H at 1.5 bohr from a dielectric: finding a lower bound with a short, complete proof

An electron is kept in z > 0 by a hard wall, and is at distance b from a nucleus B of charge 1, fixed on the z axis at z = 1.5. Its distance from B's mirror image A is a. The medium behind the wall gives each charge an image of −0.5 times that charge. E is the ground-state energy. In atomic units, without the constant Coulomb energy between A and B,
  H = −∇²/2 + V, with V = 1/(2a) − 1/b − 1/(8z).
A large variational calculation gives a computed E, which guides the searches but is not used in the proofs. The task is to prove a lower bound without a basis set, and to find an upper bound.

Use the prolate spheroidal coordinates λ = (a + b)/3 and μ = (a − b)/3, and let p = λ² − μ², so that λ ≥ 1, 0 ≤ μ ≤ 1 and V = −1/(12λμ) − λ/(3p) − μ/p. The lowest state is unique and has no nodes, so it is a function of λ and μ. With Δ = ∇²,
  |∇λ|² = 4(λ² − 1)/(9p), |∇μ|² = 4(1 − μ²)/(9p), ∇λ·∇μ = 0, Δλ = 8λ/(9p), Δμ = −8μ/(9p).

The local energy of φ = exp(−S) is
  W = Hφ/φ = V + ΔS/2 − |∇S|²/2.
For any state ψ of this form, integration by parts gives ⟨ψ|H − W|ψ⟩ = ∫|∇ψ − ψ∇φ/φ|²/2 ≥ 0, so E ≥ inf W (Barta's inequality). Here S must be finite inside the region. It may have cusps, but no kink across a surface, which would add a delta function to W. To be checked by hand, the proof must be short, so allow at most 35 terms in the numerator of W minus a constant, as one fraction in λ and μ. Limits are for ε → 0⁺. Proved bounds are rounded outwards, the window comes from the printed bounds, and its percentage is rounded up.

A beam search adds simple terms to S one at a time, within that limit, with constants sized from the variational calculation. At each step it keeps up to three forms of S, judged by their gap to the computed E and the length of the numerator, and in all it tries about 230. The steps below retrace the start of the winning form, and show in hindsight that all but the last fall short of the final bound. Each new term is compared with others that are picked afterwards, from those that do clearly worse, or from the best few of those that are too long for the search.

Start with S = αλ + βμ + γ ln(λμ), for which
  W = −2γ(λ² − 1)/(9λ²p) − 2γ(1 − μ²)/(9μ²p) − 1/(12λμ) + (4α − 3)λ/(9p) − (4β + 9)μ/(9p) − 2(γ/λ + α)²(λ² − 1)/(9p) − 2(1 − μ²)(γ/μ + β)²/(9p).
A search over simple configurations finds a few that bound inf W from above.
  At λ = 1, μ = 1 − ε (at B), εW tends to C₁ = 2α/9 − 2β/9 − 2/3, which must not be negative.
  At λ = 1/ε + 1, μ = ε (far away), W tends to W₁ = −2α²/9 − 2γ²/9 − 2γ/9 − 1/12.
  At λ = 1, μ = 0.5 (between A and B, 0.75 from B), W is W₂ = −2β²/9 − 8βγ/9 − 8γ²/9 + 16α/27 − 8β/27 − 8γ/9 − 23/18.
So inf W ≤ 2W₁/3 + W₂/3 + 2C₁/3 = −4α²/27 − 2β²/27 − 8βγ/27 − 4γ²/9 + 28α/81 − 20β/81 − 4γ/9 − 25/27 = −125/243 − (6α − 7)²/243 − 2(3β + 6γ + 5)²/243 − (6γ − 1)²/243. Whatever the coefficients, that is at most −0.51.

Some candidates for a term δf, with all the coefficients optimized (computed):
  f | terms in the numerator | best δ | inf W
  ln(λ) | 11 | 0.61 | −0.408
  1/λ | 13 | −0.56 | −0.439
  μ⁵ | 17 | −0.0093 | −0.548
  1/λ² | 14 | −0.24 | −0.462
  ln(2 + λ² − μ²) | 43 | 0.40 | −0.475
  μ²/(1 + μ²) | 43 | 0.16 | −0.543
The winning form has f = ln(λ), for which Δf = 4(1/λ² + 1)/(9p), so that S = αλ + βμ + γ ln(λμ) + δ ln(λ).
The winning form has three more terms, μ², ln(3 + λμ) and μ³, which raise inf W to about −0.3561 (computed). But no short proof is found beyond this step, so stop here.
This step's optimum has α ≈ 1.29, β ≈ −1.11, γ ≈ −0.483 and δ ≈ 0.609. To leave room to round the coefficients, aim for E ≥ −0.41. No short proof of that is found, nor of E ≥ −0.43, so settle for E ≥ −0.46. The best bound proved along the way is E ≥ −0.38, with S = 6λ/5 − 8μ/15 − 11 ln(λμ)/15 + 14 ln(λ)/15 − μ²/5, but its proof is not short enough to check by hand.

Round the coefficients to fractions one at a time, optimizing the rest again. Repeat with larger denominators, and keep the shortest proof found. With S = 5λ/4 − 5μ/4 − 3 ln(λμ)/8 + ln(λ)/2,
  ∂S/∂λ = 1/(8λ) + 5/4
  ∂S/∂μ = −3/(8μ) − 5/4
  ΔS = (1/λ² + 3/μ² + 4 + 20λ + 20μ)/(18p)
Multiply W + 0.46 by D = 7200λ²μ²(λ² − μ²), which is positive, one part at a time:
  D(V + 0.46) = −600λ³μ + 600λμ³ − 2400λ³μ² − 7200λ²μ³ + 3312λ⁴μ² − 3312λ²μ⁴
  DΔS/2 = 600λ² + 200μ² + 800λ²μ² + 4000λ³μ² + 4000λ²μ³
  D|∇S|²/2 = 25μ²(1 + 10λ)²(λ² − 1) + 25λ²(1 − μ²)(3 + 10μ)²
    = 225λ² − 25μ² + 1500λ²μ − 500λμ² − 200λ²μ² + 500λ³μ² − 1500λ²μ³ + 2500λ⁴μ² − 2500λ²μ⁴
  N = D(W + 0.46) = 375λ² + 225μ² − 1500λ²μ + 500λμ² − 600λ³μ + 1000λ²μ² + 600λμ³ + 1100λ³μ² − 1700λ²μ³ + 812λ⁴μ² − 812λ²μ⁴
W is lowest near λ = 1.1, μ = 0.4, so try simple squares, including some that are small there, along with factors that can't be negative in any configuration, and choose among them by linear programming:
  N = 125λ²(1 − μ)(2 − 5μ)²/2 + 30(2 − 5λμ)²(λ² − μ²) + 5λ²(1 + 9μ²)(1 − μ²) + 5μ²(69 + 238λ + 9λ²)(λ − 1)² + 275λ²μ²(1 − μ)/2 + 17λ²μ²(λ² − μ²)
In the final forms, every term is a product of squares and of factors that are nonnegative in the allowed ranges, so W ≥ −0.46 everywhere, and E ≥ −0.46.

For an upper bound, try ψ = P exp(−S), with S = αλ and P equal to (λμ) times a polynomial. With the parameters optimized (computed), a constant polynomial gives −0.332.
For one more term in it, 10 candidates are tried. The best, and a few of those that do clearly worse, would give:
  μ²: −0.344
  μ: −0.343
  λ²μ²: −0.342
  λ: −0.332
Keep μ².

Take S = 13λ/7 and P = λμ(2 + μ²). By the variational principle E ≤ ⟨WP² + |∇P|²/2⟩/⟨P²⟩, where ⟨X⟩ is the mean of X with weight exp(−2S). Here
  W = V + ΔS/2 − |∇S|²/2 = ((338 + 217λ − 441μ − 338λ²)/49 − 3p/(4λμ))/(9p)
  P² = 4λ²μ² + 4λ²μ⁴ + λ²μ⁶
  |∇P|²/2 = (2λ²(4 + 12μ² + μ⁴ − 8μ⁶) − 2(4μ² + 4μ⁴ + μ⁶))/(9p)
The volume element is proportional to λ² − μ², with μ from 0 to 1 and λ from 1 to ∞. Every integrand is then a polynomial times exp(−kλ), and the integrals Aₙ of λⁿ exp(−kλ) obey Aₙ = A₀ + nAₙ₋₁/k.
With the exact means, ⟨P²⟩ ≈ 4.122 and ⟨WP² + |∇P|²/2⟩ ≈ −1.417, which proves E ≤ −0.343.

Together, −0.46 ≤ E ≤ −0.343, a window of 0.117. The continuum starts at −0.0078125, so the state is bound, and the window is at most 35% of its binding energy.